Symmetry sectors of the t–J model on a square

The bonds ⟨ij⟩ are 1–2, 1–4, 2–3, 3–4. N electrons, at most one to a site, hop with amplitude −t and interact by Σ J(Sᵢ·Sⱼ − nᵢnⱼ/4). Enclose the lowest eigenvalue E₀, and find its symmetry, for
  (a) N = 2; t = 2; J = 1
  (b) N = 2; t = 3; J = 1

The distance from E₀ to the levels of any other sector is rounded down.

(a) Label an empty site 0, and order the creation operators by site, ↑ before ↓. A symmetry relabels them, and reordering gives a sign. Take Sᶻ = 0, which every multiplet has. Split the 12 states by their signs under the site swap (1 2)(3 4), the site swap (1 3)(2 4) and ↑ ↔ ↓. In a sector, the amplitudes of a few configurations fix the rest, and each row below gives Hψ at one of them. Sector (+ + +) is empty.

Sector (+ + −), on ↑↓00, ↑0↓0, ↑00↓: [[−1, −4, 0], [−4, 0, −4], [0, −4, −1]]. Its characteristic polynomial is x³ + 2x² − 31x − 32 = (x + 1)(x² + x − 32). The lowest root is −1/2 − √129/2 ≈ −6.1789.

Sector (+ − +), on ↑0↓0, ↑00↓: [[0, −4], [−4, 0]]. Each diagonal entry, less the sizes of the rest of its row, gives the start of a Gershgorin disc: −4, −4. So no level is below −4.

Sector (+ − −), on ↑↓00: one level, −1.

Sector (− + +), on ↑↓00, ↑00↓: [[0, 0], [0, 0]]. Gershgorin's discs start at 0, 0. So no level is below 0.

Sector (− + −), on ↑0↓0: one level, 0.

Sector (− − +), on ↑↓00, ↑0↓0: [[0, −4], [−4, 0]]. Gershgorin's discs start at −4, −4. So no level is below −4.

Sector (− − −), on ↑00↓: one level, −1.

So E₀ = −1/2 − √129/2 ≈ −6.1789, in sector (+ + −). Every level of the other sectors is at least 2.17 higher. Under ↑ ↔ ↓, total spin S has the sign (−1)^(N/2 − S), and only S = 0 and 1 occur. The spin is 0.

(b) Split the 12 states by their signs under the site swap (1 2)(3 4), the site swap (1 3)(2 4) and ↑ ↔ ↓. Sector (+ + +) is empty.

Sector (+ + −), on ↑↓00, ↑0↓0, ↑00↓: [[−1, −6, 0], [−6, 0, −6], [0, −6, −1]]. Its polynomial is x³ + 2x² − 71x − 72 = (x − 8)(x + 1)(x + 9). The lowest root is −9.

Sector (+ − +), on ↑0↓0, ↑00↓: [[0, −6], [−6, 0]]. Gershgorin's discs start at −6, −6. So no level is below −6.

Sector (+ − −), on ↑↓00: one level, −1.

Sector (− + +), on ↑↓00, ↑00↓: [[0, 0], [0, 0]]. Gershgorin's discs start at 0, 0. So no level is below 0.

Sector (− + −), on ↑0↓0: one level, 0.

Sector (− − +), on ↑↓00, ↑0↓0: [[0, −6], [−6, 0]]. Gershgorin's discs start at −6, −6. So no level is below −6.

Sector (− − −), on ↑00↓: one level, −1.

So E₀ = −9, in sector (+ + −). Every level of the other sectors is at least 3.00 higher. The spin is 0.